Eight neutrons in the 0i13/2 shell with a Gaussian force: bounds on the lowest I = 4 level

Eight neutrons occupy one j = 13/2 orbit, a finite basis of 14 states, as in the simplest model of ¹⁹⁰Pb on a ¹⁸²Pb core. In MeV,
H = −2 n₀ − 0.92 n₂ − 0.36 n₄ − 0.13 n₆ + 0.02 n₈ + 0.16 n₁₀ + 0.3 n₁₂,
where n_J counts the pairs of angular momentum J = 0, 2, …, 12. The pair energies come, scaled and rounded, from an attraction ∝ exp(−r²/μ²) in even partial waves, and a repulsion half as strong in odd ones, with μ = 1 in units of the oscillator length. Bound E, the lowest of the eleven levels with total spin I = 4.

Bounds are rounded outwards (lower ones down, upper ones up), and the certificate's collected terms down. Gaps and percentages come from the printed numbers.

⟨H⟩ depends only on the mean n_J ≥ 0, so minimizing it under any conditions that every state obeys bounds E from below. There are 8·7/2 = 28 pairs, so E ≥ 28·(−2) = −56. Written as a sum over pairs, I² fixes X = 6 n₂ + 20 n₄ + 42 n₆ + 72 n₈ + 110 n₁₀ + 156 n₁₂ at I(I + 1) + 8·6·j(j + 1) = 20 + 2340 = 2360. These sum rules give −21.21, at n₀ = 502/39 and n₁₂ = 590/39.

The square of the rank-k multipole operator (k = 2, …, 13) can't be negative. Recoupled into pairs, it is G_k = 8 + 2 Σ R_k(J) n_J ≥ 0, with R_k(J) = −14{13/2 13/2 J; 13/2 13/2 k} (a 6j symbol). The six holes form pairs too. In a channel of w = 2J + 1 states, reordering the operators counts h_J = n_J + w(1 − 2·8/14) ≥ 0 of them, so n₀ ≥ 1/7, n₂ ≥ 5/7, n₄ ≥ 9/7, n₆ ≥ 13/7, n₈ ≥ 17/7, n₁₀ ≥ 3 and n₁₂ ≥ 25/7. With v particles unpaired (the seniority), the quasi-spin Casimir gives n₀ = (8 − v)(8 − v)/28. The levels divide into 1 with v = 2, 4 with v = 4 and 6 with v = 6, so n₀ ≤ 9/7.

Of these 20 inequalities the minimum violates twelve. Each step imposes the violated one that raises the bound most. Only the closest runners-up are named, and bounds come from the unrounded minima.
1. G₁₃ ≈ 8 − 2 n₀ − 1.3 n₂ − 0.4673 n₄ − 0.0885 n₆ − 0.008 n₈ − 0.0003 n₁₀ − 3×10⁻⁶ n₁₂ is −17.7 there. Imposing G₁₃ ≥ 0 gives E ≥ −5.30, at n₀ ≈ 3.93, n₈ ≈ 16.60 and n₁₂ ≈ 7.47. In its place, G₃ (which was −29) would give −8.14, n₀ ≤ 9/7 would give −9.26 and G₅ (which was −30) would give −12.31.
2. Imposing n₀ ≤ 9/7 gives E ≥ −3.60, at n₀ = 9/7, n₂ ≈ 3.40, n₆ ≈ 11.38 and n₁₂ ≈ 11.93. In its place, G₁₁ (which was −5.5) would give −4.62, n₂ ≥ 5/7 would give −4.99 and n₄ ≥ 9/7 would give −5.04.
3. Imposing n₄ ≥ 9/7 gives E ≥ −3.54, at n₀ = 9/7, n₂ ≈ 3.01, n₄ = 9/7, n₆ ≈ 10.36 and n₁₂ ≈ 12.06. In its place, G₅ (which was −5.2) would give −3.54.
4. G₅ = 8 − (184756 n₀ + 39083 n₂ − 81415 n₄ − 2886 n₆ + 64614 n₈ − 60159 n₁₀ + 73931 n₁₂)/92378 is −4.04 there. Imposing G₅ ≥ 0 gives E ≥ −3.49, at n₀ = 9/7, n₂ ≈ 3.118, n₄ = 9/7, n₆ ≈ 8.730, n₁₀ ≈ 3.688 and n₁₂ ≈ 9.892. In its place, n₁₀ ≥ 3 would give −3.49.
5. G₃ = 8 − (48620 n₀ + 31603 n₂ + 2105 n₄ − 19994 n₆ − 16654 n₈ + 10725 n₁₀ + 17303 n₁₂)/24310 is −0.22 there. Imposing G₃ ≥ 0 gives E ≥ −3.43, at n₀ = 9/7, n₂ ≈ 3.04, n₄ = 9/7, n₆ ≈ 8.85, n₁₀ ≈ 3.64 and n₁₂ ≈ 9.90. In its place, G₇ (which was −2.7) would give −3.45.
6. G₇ = 8 − (1385670 n₀ − 330429 n₂ − 177745 n₄ + 409149 n₆ − 465201 n₈ + 488675 n₁₀ + 155727 n₁₂)/692835 is −2.81 there. Imposing G₇ ≥ 0 gives E ≥ −3.36, at n₀ = 9/7, n₂ ≈ 3.140, n₄ = 9/7, n₆ ≈ 6.226, n₈ ≈ 2.679, n₁₀ ≈ 4.931 and n₁₂ ≈ 8.453. In its place, n₈ ≥ 17/7 would give −3.37.
Now all 20 hold, and G₁₃ is no longer tight. For a certificate, subtract the conditions with rounded multipliers, collect terms, and give all 28 pairs the lowest coefficient:
H ≥ H − 0.63 (9/7 − n₀) − 0.0323 h₄ − 0.111 G₅ − 0.233 G₃ − 0.0271 G₇ − 0.00763 (X − 2360)
≥ 14.2695 − 0.6278 n₀ − 0.6289 n₂ − 0.6296 n₄ − 0.6296 n₆ − 0.6296 n₈ − 0.6297 n₁₀ − 0.6296 n₁₂
≥ 14.2695 − 28·0.6297 ≥ −3.37. The unrounded certificate, which isn't printed, proves the stronger −3.36.
Leaving out one group at a time, the linear program falls to −6.08 without the odd-rank G_k, to −3.97 without seniority and to −3.40 without the hole pairs, and can spare the even-rank G_k.

Trial states in this sector bound E from above. One of greatest G₂, with n_J ≈ 0.50, 2.69, 3.60, 4.12, 4.08, 4.89, 8.13, gives E ≤ −2.00. The best I = 4 vector in 134 determinants (20 ms), with n_J ≈ 1.28, 1.71, 2.82, 3.46, 5.42, 6.90, 6.40, gives E ≤ −2.47. (The state of seniority 2 does as well, to two decimals.) The best vector's excess of 0.90 MeV over −3.37 comes from the certificate's terms (multiplier times value in the unrounded state), led by 0.233·1.91 for G₃ (49%), 0.111·2.88 for G₅ (36%), 0.0271·2.26 for G₇ (7%) and 0.0323·1.54 for h₄ (6%). The other 2% is rounding and smaller terms.

For O of the form a†a†a† (T1) or a†a†a (T2), the three-body terms of O†O + OO† ≥ 0 cancel, which leaves 34 matrix conditions on the n_J, of size ≤ 7. Step 6 violates 21, above all T2 at rank 7/2. That one implies −122 n₀ − 39 n₂ + 53 n₄ + 21 n₆ + 140 n₈ − 52 n₁₀ − 33 n₁₂ ≥ 0, where step 6 has −241, and this cut alone gives −3.30. With all 34, a minimum (uncertified) has n_J ≈ 1.29, 2.50, 2.50, 3.92, 4.59, 5.66, 7.55.
conditions | E ≥ | gap | time
sum rules | −21.21 | 791% | <1 ms
linear program | −3.36 | 38% | 2 ms
+ T1 | −3.31 | 35% | 20 ms
+ T2 | −3.02 | 23% | 40 ms
Gaps to the upper bound are shares of the 2.37 MeV of binding below −0.10, the mean energy of all states. So −3.02 ≤ E ≤ −2.47 MeV, with the lower bound from the T2 row, whose own certificate isn't printed.

Nearby spins have these numbers of levels, two lower bounds and upper bound.
I | levels | linear program | + T1, T2 | E ≤
0 | 4 | −4.14 | −4.10 | −4.09
1 | 1 | −2.68 | −2.05 | −0.43
2 | 7 | −3.47 | −3.12 | −2.99
3 | 5 | −2.91 | −2.40 | −1.58
4 | 11 | −3.36 | −3.02 | −2.47
5 | 7 | −2.78 | −2.28 | −1.59
6 | 13 | −3.19 | −2.87 | −2.23
7 | 9 | −2.58 | −2.11 | −1.42
The ground state lies at or below −4.09. Run on all 24 possible spins, listed or not, the linear program proves that it has I = 0, the least bound among the rest being −3.47 at I = 2.